Conserved strings in an Ising–XXZ model on an open chain of four sites

Each site has a spin ½ with Pauli matrices X, Y, Z, and a string is a product of these. Find the lowest eigenvalue E₀, and the next, of
  (a) H = −3Z₁Z₂ − 4Z₂Z₃ − 3Z₃Z₄ + 2X₂X₃ + 2Y₂Y₃
  (b) H = −Z₁Z₂ − Z₂Z₃ − Z₃Z₄ + 2X₂X₃ + 2Y₂Y₃
  (c) H = −Z₁Z₂ − Z₂Z₃ − Z₃Z₄ + 4X₁X₂ + 4Y₁Y₂ + 4X₃X₄ + 4Y₃Y₄
  (d) H = 3Z₁Z₂ + 2Z₂Z₃ + 3Z₃Z₄ + 2X₃X₄ + 2Y₃Y₄ + 2X₁X₂ + 2Y₁Y₂

Lower bounds are rounded down. Percentages come from the rounded numbers as printed.

(a) A sum Σ aP of mutually anticommuting strings squares to Σ a², so it is at least −√(Σ a²). Splitting the terms into such groups,
  −3Z₁Z₂ + 2X₂X₃ ≥ −√(9 + 4) = −√13
  2Y₂Y₃ − 3Z₃Z₄ ≥ −√(4 + 9) = −√13
  −4Z₂Z₃ ≥ −4
and E₀ ≥ −4 − 2√13 ≥ −11.2112.

The independent strings q₁ = Z₂Z₃ and q₂ = Z₁Z₂Z₃Z₄ commute with each other and with every term, so each can be set to ±1. Since Z₃Z₄ = q₂·Z₁Z₂, Y₂Y₃ = −q₁·X₂X₃, Z₂Z₃ = q₁,
  H = −4q₁ + (−3 − 3q₂)Z₁Z₂ + (2 − 2q₁)X₂X₃.
Here Z₁Z₂ and X₂X₃ anticommute. In a sector their sum is traceless, and gives a square root with either sign.

Each row is a sector. Its lowest level is the constant, if any, minus the length of each vector of coefficients.
q₁ q₂ | constant | coefficients of Z₁Z₂, X₂X₃ | lowest level
+ + | −4 | (−6, 0) | −10
+ − | −4 | (0, 0) | −4
− + | 4 | (−6, 4) | 4 − 2√13 ≈ −3.211
− − | 4 | (0, 4) | 0

Each choice of the q's and of the roots' signs holds two states. So E₀ = −10, with two states. The next level is −4, and the gap is 6. The first bound was 12% too low.

(b) Grouping the terms,
  −Z₁Z₂ + 2X₂X₃ ≥ −√(1 + 4) = −√5
  2Y₂Y₃ − Z₃Z₄ ≥ −√(4 + 1) = −√5
  −Z₂Z₃ ≥ −1
and E₀ ≥ −1 − 2√5 ≥ −5.4722.

As before,
  H = −q₁ + (−1 − q₂)Z₁Z₂ + (2 − 2q₁)X₂X₃.

q₁ q₂ | constant | coefficients of Z₁Z₂, X₂X₃ | lowest level
+ + | −1 | (−2, 0) | −3
+ − | −1 | (0, 0) | −1
− + | 1 | (−2, 4) | 1 − 2√5 ≈ −3.472
− − | 1 | (0, 4) | −3

Each choice of the q's and of the roots' signs holds two states. So E₀ = 1 − 2√5 ≈ −3.4721, with two states. The next level is −3, and the gap is −4 + 2√5 ≈ 0.4721. The first bound was 58% too low.

(c) Grouping the terms,
  −Z₂Z₃ + 4X₃X₄ ≥ −√(1 + 16) = −√17
  4X₁X₂ − Z₁Z₂ + 4Y₁Y₂ − Z₃Z₄ + 4Y₃Y₄ ≥ −14 (term by term)
and E₀ ≥ −14 − √17 ≥ −18.1232.

The independent strings q₁ = Z₁Z₂, q₂ = Z₃Z₄ and q₃ = X₁X₂X₃X₄ commute with each other and with every term, so each can be set to ±1. Since Y₁Y₂ = −q₁·X₁X₂, X₃X₄ = q₃·X₁X₂, Y₃Y₄ = −q₂q₃·X₁X₂, Z₁Z₂ = q₁, Z₃Z₄ = q₂,
  H = −q₁ − q₂ − Z₂Z₃ + (4 − 4q₁ + 4q₃ − 4q₂q₃)X₁X₂.
Here Z₂Z₃ and X₁X₂ anticommute. In a sector their sum is traceless, and gives a square root with either sign.

q₁ q₂ q₃ | constant | coefficients of Z₂Z₃, X₁X₂ | lowest level
+ + + | −2 | (−1, 0) | −3
+ + − | −2 | (−1, 0) | −3
+ − + | 0 | (−1, 8) | −√65 ≈ −8.062
+ − − | 0 | (−1, −8) | −√65 ≈ −8.062
− + + | 0 | (−1, 8) | −√65 ≈ −8.062
− + − | 0 | (−1, 8) | −√65 ≈ −8.062
− − + | 2 | (−1, 16) | 2 − √257 ≈ −14.031
− − − | 2 | (−1, 0) | 1

Each choice of the q's and of the roots' signs holds one state. So E₀ = 2 − √257 ≈ −14.0312, with one state. The next level is −√65, and the gap is −2 − √65 + √257 ≈ 5.9690. The first bound was 29% too low.

(d) Grouping the terms,
  2Z₂Z₃ + 2X₃X₄ ≥ −√(4 + 4) = −2√2
  2X₁X₂ + 3Z₁Z₂ + 2Y₁Y₂ + 3Z₃Z₄ + 2Y₃Y₄ ≥ −12 (term by term)
and E₀ ≥ −12 − 2√2 ≥ −14.8285.

Since Y₃Y₄ = −q₂·X₃X₄, X₁X₂ = q₃·X₃X₄, Y₁Y₂ = −q₁q₃·X₃X₄, Z₁Z₂ = q₁, Z₃Z₄ = q₂,
  H = 3q₁ + 3q₂ + 2Z₂Z₃ + (2 − 2q₂ + 2q₃ − 2q₁q₃)X₃X₄.
Here Z₂Z₃ and X₃X₄ anticommute. In a sector their sum is traceless, and gives a square root with either sign.

q₁ q₂ q₃ | constant | coefficients of Z₂Z₃, X₃X₄ | lowest level
+ + + | 6 | (2, 0) | 4
+ + − | 6 | (2, 0) | 4
+ − + | 0 | (2, 4) | −2√5 ≈ −4.472
+ − − | 0 | (2, 4) | −2√5 ≈ −4.472
− + + | 0 | (2, 4) | −2√5 ≈ −4.472
− + − | 0 | (2, −4) | −2√5 ≈ −4.472
− − + | −6 | (2, 8) | −6 − 2√17 ≈ −14.246
− − − | −6 | (2, 0) | −8

Each choice of the q's and of the roots' signs holds one state. So E₀ = −6 − 2√17 ≈ −14.2462, with one state. The next level is −8, and the gap is −2 + 2√17 ≈ 6.2462. The first bound was 4.1% too low.